Frustration among twelve commuting Pauli strings on six qubits

Each site has a spin ½ with Pauli matrices X, Y, Z, and a string is a product of these. Using the relations among its commuting terms, find the lowest eigenvalue E₀ of
  (a) H = −3Z₁Z₂ − 3Z₁Y₃ − 4Z₁Z₄ + 3Z₁X₆ − 3Z₂Y₃ + 5Z₂Z₄ − 3Z₂X₆ + 5Y₃Z₄ − 4Y₃X₅ − 4Y₃X₆ − 2Z₄X₅ − 2X₅X₆
  (b) H = 3X₁Z₂ − 4X₁X₃ − 3X₁X₄ − 2X₁X₅ − 2X₁X₆ + 5Z₂X₄ − 3Z₂X₅ − 5Z₂X₆ − 2X₃X₄ + 3X₃X₅ + 2X₃X₆ + 3X₄X₅
  (c) H = 2Z₁X₃ − 3Z₁Y₄ + Z₁X₅ + 2Z₁Z₆ − 3X₂X₃ + 3X₂Y₄ − X₂Z₆ − 3X₃X₅ − 2X₃Z₆ − 3Y₄X₅ + 3Y₄Z₆ − 3X₅Z₆
  (d) H = −2Z₁Z₂ − 2Z₁X₄ + Z₁X₅ − Z₁X₆ + 2Z₂X₃ − Z₂X₄ + 2Z₂X₅ − 2Z₂X₆ + X₃X₄ − 2X₃X₆ − X₄X₅ − 2Z₁X₃X₄X₅

(a) Give each string the sign that H favours: g₁ = Z₁Z₂, g₂ = Z₁Y₃, g₃ = Z₁Z₄, g₄ = −Z₁X₆, g₅ = Z₂Y₃, g₆ = −Z₂Z₄, g₇ = Z₂X₆, g₈ = −Y₃Z₄, g₉ = Y₃X₅, g₁₀ = Y₃X₆, g₁₁ = Z₄X₅, g₁₂ = X₅X₆. With the projectors uₖ = (1 − gₖ)/2,
  H = −41 + 6u₁ + 6u₂ + 8u₃ + 6u₄ + 6u₅ + 10u₆ + 6u₇ + 10u₈ + 8u₉ + 8u₁₀ + 4u₁₁ + 4u₁₂.

Where a product is −1, at least one factor is −1. Among the frustrated products are
  g₁g₄g₇ = (−Z₂X₆)(Z₂X₆) = −1, so u₁ + u₄ + u₇ ≥ 1
  g₂g₃g₈ = (Y₃Z₄)(−Y₃Z₄) = −1, so u₂ + u₃ + u₈ ≥ 1
  g₈g₉g₁₁ = (−Z₄X₅)(Z₄X₅) = −1, so u₈ + u₉ + u₁₁ ≥ 1
With weights 6, 6 and 4 they add up to 6u₁ + 6u₂ + 6u₃ + 6u₄ + 6u₇ + 10u₈ + 4u₉ + 4u₁₁ ≥ 16. No coefficient exceeds H's, so E₀ ≥ −41 + 16 = −25.

The strings g₁, g₂, g₃, g₄ and g₉ are independent, so some state has g₁ = g₂ = −1, g₃ = g₄ = g₉ = 1. In it
  g₅ = g₁g₂ = 1
  g₆ = −g₁g₃ = 1
  g₇ = −g₁g₄ = 1
  g₈ = −g₂g₃ = 1
  g₁₀ = −g₂g₄ = 1
  g₁₁ = g₂g₃g₉ = −1
  g₁₂ = −g₂g₄g₉ = 1
It pays for g₁, g₂ and g₁₁, and has energy −41 + 6 + 6 + 4 = −25. The bounds meet, so E₀ = −25.

(b) Let g₁ = −X₁Z₂, g₂ = X₁X₃, g₃ = X₁X₄, g₄ = X₁X₅, g₅ = X₁X₆, g₆ = −Z₂X₄, g₇ = Z₂X₅, g₈ = Z₂X₆, g₉ = X₃X₄, g₁₀ = −X₃X₅, g₁₁ = −X₃X₆, g₁₂ = −X₄X₅. Then
  H = −37 + 6u₁ + 8u₂ + 6u₃ + 4u₄ + 4u₅ + 10u₆ + 6u₇ + 10u₈ + 4u₉ + 6u₁₀ + 4u₁₁ + 6u₁₂.

Among the frustrated products are
  g₁g₅g₈ = (−Z₂X₆)(Z₂X₆) = −1, so u₁ + u₅ + u₈ ≥ 1
  g₂g₄g₁₀ = (X₃X₅)(−X₃X₅) = −1, so u₂ + u₄ + u₁₀ ≥ 1
With weights 4 and 4 they add up to 4u₁ + 4u₂ + 4u₄ + 4u₅ + 4u₈ + 4u₁₀ ≥ 8, so E₀ ≥ −37 + 8 = −29.

The strings g₁, g₂, g₃, g₄ and g₅ are independent, so some state has g₁ = g₂ = g₃ = 1, g₄ = g₅ = −1. In it
  g₆ = g₁g₃ = 1
  g₇ = −g₁g₄ = 1
  g₈ = −g₁g₅ = 1
  g₉ = g₂g₃ = 1
  g₁₀ = −g₂g₄ = 1
  g₁₁ = −g₂g₅ = 1
  g₁₂ = −g₃g₄ = 1
It pays for g₄ and g₅, and has energy −37 + 4 + 4 = −29. The bounds meet, so E₀ = −29.

(c) Let g₁ = −Z₁X₃, g₂ = Z₁Y₄, g₃ = −Z₁X₅, g₄ = −Z₁Z₆, g₅ = X₂X₃, g₆ = −X₂Y₄, g₇ = X₂Z₆, g₈ = X₃X₅, g₉ = X₃Z₆, g₁₀ = Y₄X₅, g₁₁ = −Y₄Z₆, g₁₂ = X₅Z₆. Then
  H = −29 + 4u₁ + 6u₂ + 2u₃ + 4u₄ + 6u₅ + 6u₆ + 2u₇ + 6u₈ + 4u₉ + 6u₁₀ + 6u₁₁ + 6u₁₂.

Among the frustrated products are
  g₂g₃g₁₀ = (−Y₄X₅)(Y₄X₅) = −1, so u₂ + u₃ + u₁₀ ≥ 1
  g₁₀g₁₁g₁₂ = (−X₅Z₆)(X₅Z₆) = −1, so u₁₀ + u₁₁ + u₁₂ ≥ 1
With weights 2 and 4 they add up to 2u₂ + 2u₃ + 6u₁₀ + 4u₁₁ + 4u₁₂ ≥ 6, so E₀ ≥ −29 + 6 = −23.

The strings g₁, g₂, g₃, g₄ and g₅ are independent, so some state has g₁ = g₂ = g₃ = g₄ = g₅ = 1. In it
  g₆ = g₁g₂g₅ = 1
  g₇ = g₁g₄g₅ = 1
  g₈ = g₁g₃ = 1
  g₉ = g₁g₄ = 1
  g₁₀ = −g₂g₃ = −1
  g₁₁ = g₂g₄ = 1
  g₁₂ = g₃g₄ = 1
It pays for g₁₀, and has energy −29 + 6 = −23. The bounds meet, so E₀ = −23.

(d) Let g₁ = Z₁Z₂, g₂ = Z₁X₄, g₃ = −Z₁X₅, g₄ = Z₁X₆, g₅ = −Z₂X₃, g₆ = Z₂X₄, g₇ = −Z₂X₅, g₈ = Z₂X₆, g₉ = −X₃X₄, g₁₀ = X₃X₆, g₁₁ = X₄X₅, g₁₂ = Z₁X₃X₄X₅. Then
  H = −19 + 4u₁ + 4u₂ + 2u₃ + 2u₄ + 4u₅ + 2u₆ + 4u₇ + 4u₈ + 2u₉ + 4u₁₀ + 2u₁₁ + 4u₁₂.

Among the frustrated products are
  g₂g₃g₁₁ = (−X₄X₅)(X₄X₅) = −1, so u₂ + u₃ + u₁₁ ≥ 1
  g₅g₈g₁₀ = (−X₃X₆)(X₃X₆) = −1, so u₅ + u₈ + u₁₀ ≥ 1
With weights 2 and 4 they add up to 2u₂ + 2u₃ + 4u₅ + 4u₈ + 4u₁₀ + 2u₁₁ ≥ 6, so E₀ ≥ −19 + 6 = −13.

The strings g₁, g₂, g₃, g₄ and g₅ are independent, so some state has g₁ = g₂ = g₃ = g₄ = g₅ = 1. In it
  g₆ = g₁g₂ = 1
  g₇ = g₁g₃ = 1
  g₈ = g₁g₄ = 1
  g₉ = g₁g₂g₅ = 1
  g₁₀ = −g₁g₄g₅ = −1
  g₁₁ = −g₂g₃ = −1
  g₁₂ = g₁g₂g₃g₅ = 1
It pays for g₁₀ and g₁₁, and has energy −19 + 4 + 2 = −13. The bounds meet, so E₀ = −13.